A one-dimensional cluster A₂BC with contact forces

The real line holds two bosons A of mass 4, one particle B of mass 1 and one particle C of mass 2. H = Σpᵢ²/2mᵢ + Σgᵢⱼδ(xᵢ − xⱼ) over six pairs (ħ = 1), where g(AA) = −2, g(AB) = −1, g(AC) = −1 and g(BC) = −1. Is A₂BC stable, and where is the bottom E of its spectrum?

Decimal bounds, including those on the margin of stability, are rounded outwards (lower ones down, upper ones up). Percentages come from the printed bounds.

A pair of reduced mass μ has the cusp exp(−κ|x|), with κ = −μg: κ(AA) = 2 × 2 = 4, κ(AB) = 1 × 4/5 = 4/5, κ(AC) = 1 × 4/3 = 4/3 and κ(BC) = 1 × 2/3 = 2/3. So A₂ is bound at −½ × 4 × 2 = −4, AB is bound at −½ × 4/5 × 1 = −2/5, AC is bound at −½ × 4/3 × 1 = −2/3 and BC is bound at −½ × 2/3 × 1 = −1/3.

Hall–Post: the internal kinetic energy is the sum of the pairs' relative ones with weights (mᵢ + mⱼ)/11, and each weight divides that pair's energy. That gives E ≥ −4/(8/11) − 2 × (2/5)/(5/11) − 2 × (2/3)/(6/11) − (1/3)/(3/11) = −1639/150 ≥ −10.9267.

Barta: E is at least the least Hψ/ψ of any positive ψ. The product ψ of the six cusps cancels every δ, and decays in each gap at the rate a = Σκ of the pairs spanning it. With vᵢ = −∂ᵢ ln ψ/mᵢ, the six orderings up to reflection have
ordering | a | v | Hψ/ψ = −Σ½mv² | probability
AABC | 92/15, 64/15, 10/3 | −23/15, 7/15, 14/15, 5/3 | −1058/225 − 98/225 − 98/225 − 25/9 = −1879/225 | 0.1650
AACB | 92/15, 64/15, 34/15 | −23/15, 7/15, 1, 34/15 | −1058/225 − 98/225 − 1 − 578/225 = −653/75 | 0.2427
ABAC | 92/15, 34/5, 10/3 | −23/15, −2/3, 13/15, 5/3 | −1058/225 − 2/9 − 338/225 − 25/9 = −2071/225 | 0.1035
ABCA | 92/15, 34/5, 92/15 | −23/15, −2/3, 1/3, 23/15 | −1058/225 − 2/9 − 1/9 − 1058/225 = −2191/225 | 0.0563
ACAB | 92/15, 34/5, 34/15 | −23/15, −1/3, 17/15, 34/15 | −1058/225 − 1/9 − 578/225 − 578/225 = −2239/225 | 0.1523
BAAC | 34/15, 34/5, 10/3 | −34/15, −17/15, 13/15, 5/3 | −578/225 − 578/225 − 338/225 − 25/9 = −2119/225 | 0.2802
The least value, in ACAB, proves E ≥ −2239/225 ≥ −9.9512. The probabilities go as 1/Πa, and averaging with their unrounded values gives E ≤ −9.1463.

The v need not be a gradient. Squaring ∂ᵢ + mᵢvᵢ proves E ≥ −max Σ½mv² whenever the separation speeds of two neighbours, before and after their exchange, add up to at least −2g: 4 for AA, 2 for AB, 2 for AC and 2 for BC. The optimum rounds to this, with v reversed and negated in mirror images.
ordering | v | Σ½mv²
AABC | −1.58, 0.42, 1.03, 1.81 | 9.15215
AACB | −1.56, 0.44, 1.1, 2.32 | 9.1556
ABAC | −1.54, −0.57, 0.82, 1.71 | 9.17455
ABCA | −1.5, −0.64, 0.36, 1.47 | 9.1562
ACAB | −1.48, −0.27, 1.07, 2.21 | 9.18555
BAAC | −2.17, −1.14, 0.86, 1.65 | 9.15535
In BAAC, for instance, BA has 1.03 + 0.97 = 2 with ABAC, AA has 2 × 2 = 4 and AC has 0.79 + 1.21 = 2 with BACA. Hence E ≥ −9.18555.

For an upper bound, let the rate in a gap depend freely on the two groups that it separates: a = 6.1 for A–ABC, 2.2 for B–A₂C, 3.4 for C–A₂B, 4.4 for A₂–BC and 6.7 for AB–AC.
ordering | probability | v | Σ½mv² | contacts Σga
AABC | 0.1562 | −1.525, 0.425, 1, 1.7 | 8.403 | −12.2 − 4.4 − 3.4 = −20
AACB | 0.2413 | −1.525, 0.425, 1.1, 2.2 | 8.643 | −12.2 − 4.4 − 2.2 = −18.8
ABAC | 0.1025 | −1.525, −0.6, 0.825, 1.7 | 9.083 | −6.1 − 6.7 − 3.4 = −16.2
ABCA | 0.0572 | −1.525, −0.6, 0.3, 1.525 | 9.573 | −6.1 − 6.7 − 6.1 = −18.9
ACAB | 0.1585 | −1.525, −0.3, 1.125, 2.2 | 9.693 | −6.1 − 6.7 − 2.2 = −15
BAAC | 0.2843 | −2.2, −1.125, 0.825, 1.7 | 9.203 | −2.2 − 13.4 − 3.4 = −19
The unrounded entries give E ≤ −9.1521, and sums of 3, 8 and 24 such functions, with identical particles told apart and then symmetrized, give −9.1540, −9.1558 and −9.1566 (0.50 s).

Against E ≤ −9.1566, relative gaps are 19% for Hall–Post, 8.7% for Barta and 0.058% for the unrounded v, whose bound is −9.1619 (9 ms). Uncertified, the optimum's multipliers (and the trial state) give probability 0.292 (0.288) to BAAC, 0.233 (0.237) to AACB and 0.163 (0.159) to ACAB, the trial state's three likeliest orderings, while ⟨δ⟩ is 4.37 (4.36) for AA, 1.69 (1.68) for AB, 2.37 (2.37) for AC and 1.48 (1.46) for BC.

The same bound on the fragments gives thresholds of at least −6.4067 for B + A₂C, at least −5.4866 for C + A₂B, −13/3 for A₂ + BC, at least −1.8518 for A + ABC and −16/15 for AB + AC. So A₂BC is stable, by at least 2.7499, or about 30% of |E|.